Building the Kantorovich potential of three electrons on 7 sites of a kagome lattice

A finite lattice model has three electrons, at most one per site. Along two unit vectors at 60°, the sites are A (2,0), B (3,0), C (2,1), D (0,2), E (2,2), F (0,3), G (2,3):

    A B
     C
  D   E
   F   G

The Coulomb pair energy 120/r is rounded to w = 120, 69, 60, 45, 40 at squared distances r² = 1, 3, 4, 7, 9. The mean occupations are ρ = A 0.4, B 0.35, C 0.6, D 0.4, E 0.6, F 0.35, G 0.3. A plan is a mixture of configurations (lists of occupied sites) with these means, and V is the least mean repulsion of any plan. No quantum state with these occupations has less.

The pair energies are
    B   C  D   E   F   G
A 120 120 60  60  45  40
B     120 45  69  40  45
C         69 120  60  60
D             60 120  45
E                 69 120
F                     60

Given any potential u on the sites, call a configuration's repulsion minus its sum of u its net energy. If c is the lowest of the 35 net energies, averaging gives V ≥ c + Σ u_i ρ_i. Start from the Hartree potential Σ_{j≠i} w_ij ρ_j, rounded: u = A 202, B 207, C 229, D 173, E 204, F 175, G 179. The lowest is BDG, with c = 135 − 207 − 173 − 179 = −424, so V ≥ −424 + 597.2 = 173.2.

If every lowest configuration has at most k electrons in a set S, but ρ(S) > k, raising u on S by δ gains δ(ρ(S) − k), until a fuller configuration ties. Each step scans many sets for an S with a large gain. It lists the configurations that are lowest, then one that ties with them soonest and its present net energy. A site written twice counts double, and is raised by 2δ.
1. S = CE has ρ = 1.2 but gets none from BDG. BDE has 1 there, at 174 − 207 − 173 − 204 = −410, so δ = 14. Now u = (202, 207, 243, 173, 218, 175, 179), c = −424, V ≥ 190.
2. S = CE has ρ = 1.2 but gets at most 1 from BDE, BDG. CEF has 2 there, at 249 − 243 − 218 − 175 = −387, so δ = 37. Now u = (202, 207, 280, 173, 255, 175, 179), c = −461, V ≥ 197.4.
3. S = ABC has ρ = 1.35 but gets 1 from BDE, CEF. BCF has 2 there, at 220 − 207 − 280 − 175 = −442, so δ = 19. Now u = (221, 226, 299, 173, 255, 175, 179), c = −480, V ≥ 204.05.
4. S = ADF has ρ = 1.15 but gets 1 from BCF, BDE, CEF. AEF has 2 there, at 174 − 221 − 255 − 175 = −477, so δ = 3. Now u = (224, 226, 299, 176, 255, 178, 179), c = −483, V ≥ 204.5.
5. S = ACD has ρ = 1.4 but gets 1 from AEF, BCF, BDE, CEF. ACG has 2 there, at 220 − 224 − 299 − 179 = −482, so δ = 1. Now u = (225, 226, 300, 177, 255, 178, 179), c = −484, V ≥ 204.9.
6. S = DFG has ρ = 1.05 but gets 1 from ACG, AEF, BCF, BDE, CEF. CDG has 2 there, at 174 − 300 − 177 − 179 = −482, so δ = 2. Now u = (225, 226, 300, 179, 255, 180, 181), c = −486, V ≥ 205.
7. S = AABCCDDEF has ρ = 4.1 but gets 4 from ACG, AEF, BCF, BDE, CDG, CEF. CDE has 5 there, at 249 − 300 − 179 − 255 = −485, so δ = 1. Now u = (227, 227, 302, 181, 256, 181, 181), c = −490, V ≥ 205.1.

The lowest configurations can now be mixed into ρ, and such a plan attains the bound:
probability | configuration | repulsion | sum of u
0.25 | ACG | 120 + 40 + 60 = 220 | 710
0.25 | BDE | 45 + 69 + 60 = 174 | 664
0.15 | AEF | 60 + 45 + 69 = 174 | 664
0.1 | BCF | 120 + 40 + 60 = 220 | 710
0.1 | CDE | 69 + 120 + 60 = 249 | 739
0.1 | CEF | 120 + 60 + 69 = 249 | 739
0.05 | CDG | 69 + 60 + 45 = 174 | 664
Hence V = 0.25·220 + 0.25·174 + 0.15·174 + 0.1·220 + 0.1·249 + 0.1·249 + 0.05·174 = 205.1, which is 93.37 below the mean field, Σ_{i<j} w_ij ρ_i ρ_j ≈ 298.47. Relative to that 93.37, the gap was 34% initially, 8.2% after step 2, 0.64% after step 4 and 0.11% after step 6.